Enclosing the natural occupation numbers of quadricyclane

Quadricyclane, C₇H₈, has the SMILES C1C2C3C2C2C1C32, whose order numbers its heavy atoms. The conformer taken has these (x, y, z) in Å and their images under x → −x and y → −y: C1 (0, 0, −1.48), C2 (0, −1.15, −0.48), C3 (−0.76, −0.78, 0.78), H on C1 (−0.89, 0, −2.12), H on C2 (0, −2.19, −0.81), H on C3 (−1.45, −1.43, 1.30). Ĥ is the Coulomb Hamiltonian of 8 electrons (42 more are frozen) in 6 orbitals: 10a₁² 5b₁² 3a₂² 7b₂² of Hartree–Fock (RHF) in cc-pVDZ, and the span of their 2 most occupied MP2 natural virtuals. Its rounded integrals define a finite-basis problem, not the continuum one. Energies are in mEh, with totals counted from E(RHF) = −269.637 Eh. The Fock levels are 10a₁ −436, 5b₁ −397, 3a₂ −388, 7b₂ −332, 6b₁ 368 and 4a₂ 504. Percentages are uncertified weights of vectors in excitations i → a of the RHF determinant (only the largest are listed).

ψ is the lowest of 33 ¹A₁ states (in C₂v), and n₁ ≥ … ≥ n₆ are the eigenvalues of its spin-summed one-electron density matrix. Given sharp floors L under its energy and β under the next level, bound them from the energies E and occupations of trial states φ: the normalized Møller–Plesset wavefunctions through a given order. Bounds are rounded outwards. Widths are taken from the printed bounds; other table entries, intermediate steps and diagnostics use unrounded values.

As an exception, sums of occupations come from their rounded bounds. The margin (±) from Weyl's inequality is rounded up.

The second ¹A₁ level (97% 5b₁ → 6b₁), rounded down, is β = 512. A verified Cholesky factorization of Ĥ − β plus a rank-one term proves that only ψ lies below it (this step needs the whole matrix, and is not timed below). A converged Temple bound gives L ≈ −19.2191. By Eckart, the angle between φ and ψ has sin²θ ≤ (E − L)/(β − L). Half of any orbital's occupation is a probability, sin²α, and no measurement separates two states by more than their angle, so α moves by at most θ. By min–max this holds for each n_k.

Order 2 lies 0.25732 above L, so θ ≤ arcsin √(0.25732/531.219) ≈ 0.02202. Its n₅ = 0.0148 has α = 0.0861, so ψ's lies between 2 sin²(0.0861 − θ) and 2 sin²(0.0861 + θ), in [0.008, 0.024]. Its n₄ = 1.9895 has α = 1.4982, so ψ's lies between 2 sin²(1.4982 − θ) and 2 sin²(1.4982 + θ), in [1.982, 1.995]. Weyl's inequality with the trace distance gives only n₅ = 0.0148 ± 0.0441, which does not even prove it positive. The last column divides by the uncertified true n₅ = 0.0189.
φ | dimension | ms to find φ | E − L | θ ≤ | true θ (uncertified) | n₄ of φ | of ψ | n₅ of φ | of ψ | width/n₅
RHF | 1 | <0.1 | 19.2 | 0.192 | 0.13 | 2 | [1.927, 2] | 0 | [0, 0.073] | 3.9
order 1 | 15 | 0.2 | 2.15 | 0.0638 | 0.045 | 1.9942 | [1.972, 2] | 0.0082 | [0, 0.033] | 1.7
order 2 | 33 | 0.3 | 0.257 | 0.0221 | 0.015 | 1.9895 | [1.982, 1.995] | 0.0148 | [0.008, 0.024] | 0.85
order 3 | 33 | 0.3 | 0.0324 | 0.00782 | 0.0054 | 1.9876 | [1.9849, 1.9899] | 0.0175 | [0.0146, 0.0206] | 0.32
order 4 | 33 | 0.4 | 0.00420 | 0.00282 | 0.0019 | 1.9869 | [1.9859, 1.9878] | 0.0185 | [0.0173, 0.0196] | 0.12
order 6 | 33 | 0.5 | 7.03×10⁻⁵ | 0.000364 | 0.00024 | 1.9865 | [1.98641, 1.98665] | 0.0189 | [0.01875, 0.01904] | 0.015

With order 6's θ ≤ 0.000364:
occupation | φ's natural orbital | in φ | α | in ψ
n₁ | 100% 5b₁ | 1.99439 | 1.51781 | [1.99431, 1.99447]
n₂ | 100% 3a₂ | 1.99380 | 1.51508 | [1.99371, 1.99388]
n₃ | 100% 10a₁ | 1.99035 | 1.50126 | [1.99024, 1.99045]
n₄ | 100% 7b₂ | 1.98653 | 1.48864 | [1.98641, 1.98665]
n₅ | 100% 6b₁ | 0.01889 | 0.09734 | [0.01875, 0.01904]
n₆ | 100% 4a₂ | 0.01605 | 0.08969 | [0.01591, 0.01618]

The weak occupations, from n₅ on, add up to [0.03466, 0.03522], while 8 less the others gives [0.03455, 0.03533]. Provably none lies between 0.02 and 1.98, a common rule for choosing active orbitals. Lowering L by 0.1 would widen n₅ to [0.013, 0.025], by 1 to [0.005, 0.040] and by 10 to [0, 0.108].